4 + 2 unequal charges on the sphere S² with the logarithmic repulsion −ln r

6 classical particles lie on the unit sphere in ℝ³: 4 of kind A with charge q = 1 and 2 of kind B with charge q = 4. A pair at chord distance r has the energy qq′ times −ln r. Enclose the lowest total energy E₀.

Bounds are rounded outwards (lower ones down, upper ones up). Unless stated otherwise, gaps come from the printed bounds, and shares of the gap are rounded so that they add up.

With t = x·y = 1 − r²/2, two unit charges have f(t) = −½ ln(2 − 2t). The zonal polynomials of S² are P₁ = t, P₂ = (3t² − 1)/2, P₃ = (5t³ − 3t)/2, P₄ = (35t⁴ − 30t² + 3)/8, … By the addition theorem, Σ_ij z_i z_j P_k(t_ij) ≥ 0 for any weights z.

First take z = q. Then any h = Σ c_k P_k ≤ f with c₁, c₂, … ≥ 0 gives E₀ ≥ [144c₀ − 36h(1)]/2, as Σq = 12 and Σq² = 36. That is the Delsarte–Yudin problem for M = 4 equal particles. If their low multipoles vanished, a particle's partners would have Σ t^j = M⟨t^j⟩ − 1, with the uniform average ⟨t^j⟩, that is −1, 0.3333, … The best h of degree m touches f at the nodes t of their Gauss or Radau rule, with weights w, and proves 18 Σ w f. The table uses the unrounded t and w.
m | t (w) | f(t) | lower bound
1 | −1/3 (3) | −0.4904 | −26.49

A single h touches f at the same t for all pairs, whatever their charges. Instead give pairs of the kinds a and b their own h_ab = c_ab + Σ G_k[a, b] P_k ≤ f. If the matrices G_k are positive semidefinite, each multipole term T_k = ½ Σ_ij q_i q_j G_k[a_i, a_j] P_k(t_ij) is nonnegative, and E is a constant plus Σ_pairs qq′(f − h_ab) + Σ T_k. A certificate of degree 2, checked in interval arithmetic, is
h_AA = −0.28344 + 0.6108 P₁ + 0.201 P₂
h_AB = −0.31639 + 0.4563 P₁ + 0.0684 P₂
h_BB = −0.37869 + 0.341 P₁ + 0.0233 P₂
The G_k pass an exact positivity test, with determinants 7.3×10⁻⁵, 4.7×10⁻⁶. The constant is qq′c_ab for each pair, less ½q² Σ_k G_k[a, a] for each particle:
E₀ ≥ 6 × (−0.28344) + 32 × (−0.31639) + 16 × (−0.37869) − 2 × 0.8118 − 16 × 0.3643 = −25.33656.

Semidefinite programs give the best certificates. The middle columns are the dual optimum's nearest shell with at least 0.05 partners, as t (partners), and are uncertified.
degree | A around A | A around B | B around B | lower bound | seconds
1 | 0.107 (3) | −0.227 (4) | −0.687 (1) | −25.837 | 0.08
2 | 0.422 (2.29) | −0.21 (4) | −0.719 (1) | −25.336 | 0.1
3 | 0.451 (2.11) | −0.167 (3.74) | −0.7 (1) | −25.211 | 0.2
6 | 0.486 (1.78) | −0.135 (3.63) | −0.713 (0.95) | −25.1649 | 0.3
12 | 0.477 (1.75) | −0.13 (3.66) | −0.709 (0.89) | −25.1635 | 0.6

The best of 800 numerical descents (point group C2v) has its nearest pairs in these ranges (up to four in a row).
pairs | t (partners) | energy of all such pairs
A around A | 0.62 (0.5), 0.54 (1), −0.33 (1), −0.97 (0.5) | −1.43792
A around B | −0.04 (2), −0.32 (2) | −13.61411
B around B | −0.75 (1) | −10.04115
So −25.1635 ≤ E₀ ≤ −25.0931. Relative to the correlation energy (the 14.66 saved over random positions), the gap is 9.5% with a single h of degree 1, and with matrices 5.1% at degree 1, 1.7% at 2, 0.80% at 3, 0.49% at 6 and 0.48% at 12.

From unrounded values, the last gap comes from T₄ (28%), T₂ (25%), f − h on AB pairs (17%), T₃ (14%) and other terms, each no larger (16% in all). In the degree-12 certificate, the top eigenvectors of G₁, G₂, …, times the charges, weight a B 2.91, 1.16, −0.58, −1.55 times as much as an A, against the charge ratio 4.